Spin-3/2 Ising model on the checkerboard lattice, with J₁, J₂, J₂′, h and D

The infinite checkerboard lattice consists of the integer points (x, y) with x + y odd, with metric R² = x² + y². Only symmetries that also keep the grid of points with x and y both even count. Each site has a doubled spin S = ±1 or ±3, and H = Σ J SᵢSⱼ + Σ D Sᵢ² − Σ h Sᵢ, counting each pair once, with couplings labelled by symmetry class.

class | R² | example | pairs per site
1 | 2 | (1,0) to (0,1) | 2
2 | 4 | (−1,0) to (1,0) | 1
2′ | 4 | (0,1) to (2,1) | 1

Bound the ground-state energy per site, E₀, for (J₁, J₂, J₂′, h, D) = (5, 3, 3, 72, 5), (10, 4, 7, 37, 12), (4, 2, 3, 1, 1), (5, 2, 2, 74, 3), (12, −2, 8, 178, 9), (12, 6, −3, 139, 15) and (10, −5, 5, 128, 14).

With spatial averages M = ⟨S⟩, Q = ⟨S²⟩ and C = ⟨SᵢSⱼ⟩, the energy per site is E = 2J₁C₁ + J₂C₂ + J₂′C₂′ − hM + DQ. An inequality that holds in every state of a small cluster can be averaged over all the cluster's symmetry images. That makes it a linear constraint on these moments in any configuration, periodic or not. Below, a, b, c, … are the values on a cluster's sites, in order, and brackets give the classes of their pairs. Each step adds a constraint that the last optimum violates, and minimizes E again. The steps were picked from a wider search, with the final certificate known.

For (5, 3, 3, 72, 5), E = −72M + 5Q + 10C₁ + 3C₂ + 3C₂′. Term by term, E ≥ −355 at the moments (M, Q, C₁, C₂, C₂′) = (3, 1, −9, −9, −9).
On the site a (1,0), ⟨(a−2)²⟩ = 4 − 4M + Q ≥ 1, as the sum is odd, so L₁ = 3 − 4M + Q ≥ 0. It was −8 at the last optimum; now linear programming gives E ≥ −315 at (3, 9, −9, −9, −9).
On (−1,0), (1,0) [in class 2], −3a − 3b + ab ≥ −9 in all 4² states, so L₂ = 9 − 6M + C₂ ≥ 0. It was −18; now E ≥ −261 at (3, 9, −9, 9, −9).
On the square a (1,0), b (0,1), c (2,1), d (1,2) [ab, ac, bd, cd in class 1; ad, bc in 2′], ⟨(a+b+c+d−7)²⟩ = 49 − 56M + 4Q + 8C₁ + 4C₂′ ≥ 1, so L₃ = 12 − 14M + Q + 2C₁ + C₂′ ≥ 0. It was −48; now E ≥ −703/7 at (2/7, 1, −9, −51/7, 9).
On the square a (0,−1), b (−1,0), c (1,0), d (0,1) [ab, ac, bd, cd in 1; ad, bc in 2], ⟨(a+b+c+d−5)²⟩ = 25 − 40M + 4Q + 8C₁ + 4C₂ ≥ 1, so L₄ = 6 − 10M + Q + 2C₁ + C₂ ≥ 0. It was −148/7; now E ≥ −333/5 at (12/5, 33/5, 3, 27/5, 9).
On the sites of L₄, ⟨(a+b+c+d−7)²⟩ = 49 − 56M + 4Q + 8C₁ + 4C₂ ≥ 1, so L₅ = 12 − 14M + Q + 2C₁ + C₂ ≥ 0. It was −18/5; now E ≥ −63 at (3/2, 3, 3, 0, 0).
The certificate is E + 63 = L₂ + 3L₃ + L₄ + L₅, in which no term is negative. From above, a search of periodic cells suggests S = −3 at (0,1); otherwise S = +3, with periods (2,2), (2,−2) (4-site √2×√2 cell). Per cell SᵢSⱼ sums to 0 over 8, 0 over 4 and 0 over 4 pairs, and the moments are (3/2, 9, 0, 0, 0), so E₀ = −63.
Relative to the ordering energy (a uniformly random configuration’s energy minus this one’s), 25 + 63 = 88, the gap went 332%, 286%, 225%, 43%, 4.1%, 0, and dropping one constraint reopens it to 12% (L₂), 55% (L₃), 6.8% (L₄) or 4.1% (L₅). The simpler choice of S = +3 where x ≡ 1 mod 2; otherwise S = +1 (2-site cell) has moments (2, 5, 3, 5, 5), so the certificate's nonzero terms are L₂ = 2 and L₄ = 2, and it lies 2 + 2 = 4 above the lower bound.

For (10, 4, 7, 37, 12), E = −37M + 12Q + 20C₁ + 4C₂ + 7C₂′. With L₁ to L₅, E ≥ −193 at (−2, 1, −9, −9, −9).
On (1,0), (0,1) [in class 1], (a+b−1)² ≥ 1 gives L₆ = −2M + Q + C₁ ≥ 0. It was −4; now E ≥ −303/2 at (−3/2, 6, −9, −9, −9).
On the sites of L₃, ⟨(a+b+c+d−1)²⟩ = 1 − 8M + 4Q + 8C₁ + 4C₂′ ≥ 1, so L₇ = −2M + Q + 2C₁ + C₂′ ≥ 0. It was −18; now E ≥ −89/3 at (−2/3, 1, −7/3, −9, 7/3).
On the sites of L₄, ⟨(a+b+c+d−1)²⟩ = 1 − 8M + 4Q + 8C₁ + 4C₂ ≥ 1, so L₈ = −2M + Q + 2C₁ + C₂ ≥ 0. It was −34/3; now E ≥ −61/4 at (3/4, 1, 5/2, −9/2, −9/2).
On (0,1), (2,1) [in class 2′], (a+b−1)² ≥ 1 gives L₉ = −2M + Q + C₂′ ≥ 0. It was −5; now E ≥ −39/4 at (3/4, 3/2, 0, 0, 0).
On the sites of L₃, ⟨(a+b+c+d−3)²⟩ = 9 − 24M + 4Q + 8C₁ + 4C₂′ ≥ 1, so L₁₀ = 2 − 6M + Q + 2C₁ + C₂′ ≥ 0. It was −1; now E ≥ −13/2 at (1/2, 1, 0, 0, 0).
The certificate is E + 13/2 = L₆ + (9/4)L₇ + 4L₈ + (3/2)L₉ + (13/4)L₁₀. Take S = −1 at (0,1); otherwise S = +1, with periods (2,2), (2,−2) (4-site √2×√2 cell). Per cell SᵢSⱼ sums to 0 over 8, 0 over 4 and 0 over 4 pairs, which matches the optimum, so E₀ = −13/2.
Relative to the ordering energy, 60 + 13/2 = 133/2, the gap went 280%, 218%, 35%, 13%, 4.9%, 0, and dropping one constraint reopens it to 47% (L₇), 35% (L₈), 9.0% (L₉) or 4.9% (L₁₀). Dropping just L₆ costs nothing. For general couplings the multipliers are D − J₂ − J₂′ on L₆, (4J₁ − 2J₂ + 2J₂′ − h)/4 on L₇, J₂ on L₈, (J₂ + J₂′ + D − 2J₁)/2 on L₉ and (h − 2D)/4 on L₁₀. Varying h alone, the proof holds for 24 ≤ h ≤ 46.

For (4, 2, 3, 1, 1), E = −M + Q + 8C₁ + 2C₂ + 3C₂′. With L₁ to L₁₀, E ≥ −57 at (−3, 9, −3, −9, −9).
On the sites of L₃, ⟨(a+b+c+d+1)²⟩ = 1 + 8M + 4Q + 8C₁ + 4C₂′ ≥ 1, so L₁₁ = 2M + Q + 2C₁ + C₂′ ≥ 0. It was −12; now E ≥ −36 at (0, 9, 0, −9, −9).
The certificate is E + 36 = (5/4)L₇ + L₈ + (7/4)L₁₁ + 3(9 − Q) + (9 + C₂). Take S = −3 where x − y ≡ 1 mod 4; otherwise S = +3 (4-site √2×√2 cell). Per cell SᵢSⱼ sums to 0 over 8, −36 over 4 and −36 over 4 pairs, which matches the optimum, so E₀ = −36.
Relative to the ordering energy, 5 + 36 = 41, the gap went 51%, 0, and dropping one constraint reopens it to 22% (L₈) or 51% (L₁₁). Dropping just L₇ costs nothing. As M = −(1/4)L₇ + (1/4)L₁₁, any configuration within ε of E₀ has −(1/5)ε ≤ M ≤ (1/7)ε.

For (5, 2, 2, 74, 3), E = −74M + 3Q + 10C₁ + 2C₂ + 2C₂′. With L₁ to L₁₁, E ≥ −99 at (3, 9, 6, 9, 9).
On the sites of L₆, −3a − 3b + ab ≥ −9 in all 4² states, so L₁₂ = 9 − 6M + C₁ ≥ 0. It was −3; now E ≥ −171/2 at (9/4, 6, 9/2, 9/2, 9/2).
On the sites of L₄, ⟨(a+b+c+d−9)²⟩ = 81 − 72M + 4Q + 8C₁ + 4C₂ ≥ 1, so L₁₃ = 20 − 18M + Q + 2C₁ + C₂ ≥ 0. It was −1; now E ≥ −85 at (2, 7, 3, 3, 3).
The certificate is E + 85 = L₂ + 2L₃ + (1/2)L₅ + 4L₁₂ + (1/2)L₁₃. Take S = −1 at (0,1); otherwise S = +3, with periods (2,2), (2,−2) (4-site √2×√2 cell). Per cell SᵢSⱼ sums to 24 over 8, 12 over 4 and 12 over 4 pairs, which matches the optimum, so E₀ = −85.
Relative to the ordering energy, 15 + 85 = 100, the gap went 14%, 0.50%, 0, and dropping one constraint reopens it to 2.0% (L₂), 12% (L₃), 0.50% (L₅), 10% (L₁₂) or 0.50% (L₁₃). For general couplings the multipliers are J₂ + J₂′ − D on L₂, J₂′ on L₃, (12J₁ + 6J₂ + 2J₂′ − h)/4 on L₅, 2J₁ − 2D on L₁₂ and (h + 4D − 12J₁ − 6J₂ − 6J₂′)/4 on L₁₃. Varying D alone, the proof holds for 5/2 ≤ D ≤ 4. Below 5/2 the structure is beaten by S = −3 at (0,1); otherwise S = +3, with periods (2,2), (2,−2) (4-site √2×√2 cell), with moments (3/2, 9, 0, 0, 0). Above 4 it is beaten by S = +3 where x ≡ 1 mod 2; otherwise S = +1 (2-site cell), with moments (2, 5, 3, 5, 5).

For (12, −2, 8, 178, 9), E = −178M + 9Q + 24C₁ − 2C₂ + 8C₂′. With L₁ to L₁₃, E ≥ −231 at (3, 9, 9, 9, 3).
On the sites of L₉, −3a − 3b + ab ≥ −9 in all 4² states, so L₁₄ = 9 − 6M + C₂′ ≥ 0. It was −6; now E ≥ −441/2 at (9/4, 6, 9/2, 9, 9/2).
On the sites of L₂, (a−b+1)² ≥ 1 gives L₁₅ = Q − C₂ ≥ 0. It was −3; now E ≥ −429/2 at (9/4, 6, 9/2, 6, 9/2).
On the sites of L₃, ⟨(a+b+c+d−9)²⟩ = 81 − 72M + 4Q + 8C₁ + 4C₂′ ≥ 1, so L₁₆ = 20 − 18M + Q + 2C₁ + C₂′ ≥ 0. It was −1; now E ≥ −211 at (2, 7, 3, 7, 3).
The certificate is E + 211 = (7/2)L₃ + 10L₁₂ + L₁₄ + 2L₁₅ + (7/2)L₁₆. Take S = −1 where y ≡ 0 mod 4; otherwise S = +3 (4-site cell). Per cell SᵢSⱼ sums to 24 over 8, 28 over 4 and 12 over 4 pairs, which matches the optimum, so E₀ = −211.
Relative to the ordering energy, 45 + 211 = 256, the gap went 7.8%, 3.7%, 1.4%, 0, and dropping one constraint reopens it to 2.7% (L₃), 13% (L₁₂), 0.78% (L₁₄), 2.3% (L₁₅) or 1.4% (L₁₆). The simpler choice of S = +3 where x ≡ 1 mod 2; otherwise S = +1 (2-site cell) has moments (2, 5, 3, 5, 5), so the certificate's nonzero term is L₁₄ = 2, and it lies 2 above the lower bound.

For (12, 6, −3, 139, 15), E = −139M + 15Q + 24C₁ + 6C₂ − 3C₂′. With L₁ to L₁₆, E ≥ −141 at (3/2, 9/2, 0, 9/2, 9).
On the sites of L₆, (a+b−3)² ≥ 1 gives L₁₇ = 4 − 6M + Q + C₁ ≥ 0. It was −1/2; now E ≥ −273/2 at (3/2, 5, 0, 4, 9).
On the sites of L₉, (a−b+1)² ≥ 1 gives L₁₈ = Q − C₂′ ≥ 0. It was −4; now E ≥ −249/2 at (3/2, 5, 0, 4, 5).
The certificate is E + 249/2 = (17/4)L₄ + (7/4)L₅ + 6L₁₂ + 6L₁₇ + 3L₁₈. Take S = −1 where y ≡ 1 mod 4; S = +1 for 3; otherwise S = +3 (4-site cell). Per cell SᵢSⱼ sums to 0 over 8, 16 over 4 and 20 over 4 pairs, which matches the optimum, so E₀ = −249/2.
Relative to the ordering energy, 75 + 249/2 = 399/2, the gap went 8.3%, 6.0%, 0, and dropping one constraint reopens it to 4.3% (L₄), 0.88% (L₅), 12% (L₁₂), 1.5% (L₁₇) or 6.0% (L₁₈). As C₂′ = 5 − L₁₂ + L₁₇ − L₁₈, any configuration within ε of E₀ has 5 − (1/3)ε ≤ C₂′ ≤ 5 + (1/6)ε.

For (10, −5, 5, 128, 14), E = −128M + 14Q + 20C₁ − 5C₂ + 5C₂′. With L₁ to L₁₈, E ≥ −255/2 at (5/4, 5, −3/2, 5, 7/2).
On the sites of L₃, ⟨(a+b+c+d−5)²⟩ = 25 − 40M + 4Q + 8C₁ + 4C₂′ ≥ 1, so L₁₉ = 6 − 10M + Q + 2C₁ + C₂′ ≥ 0. It was −1; now E ≥ −127 at (3/2, 5, 0, 5, 4).
The certificate is E + 127 = (9/2)L₃ + 6L₁₂ + 5L₁₅ + 4L₁₇ + (1/2)L₁₉. Take S = −1 where y ≡ 0 mod 4; S = +1 for 2; otherwise S = +3 (4-site cell). Per cell SᵢSⱼ sums to 0 over 8, 20 over 4 and 16 over 4 pairs, which matches the optimum, so E₀ = −127.
Relative to the ordering energy, 70 + 127 = 197, the gap went 0.25%, 0, and dropping one constraint reopens it to 2.3% (L₃), 12% (L₁₂), 10% (L₁₅), 1.0% (L₁₇) or 0.25% (L₁₉). The simpler choice of S = +3 where x ≡ 1 mod 2; otherwise S = +1 (2-site cell) has moments (2, 5, 3, 5, 5), so the certificate's nonzero term is L₁₉ = 2, and it lies (1/2)·2 = 1 above the lower bound.

The searches whose results were kept took 0.2 s.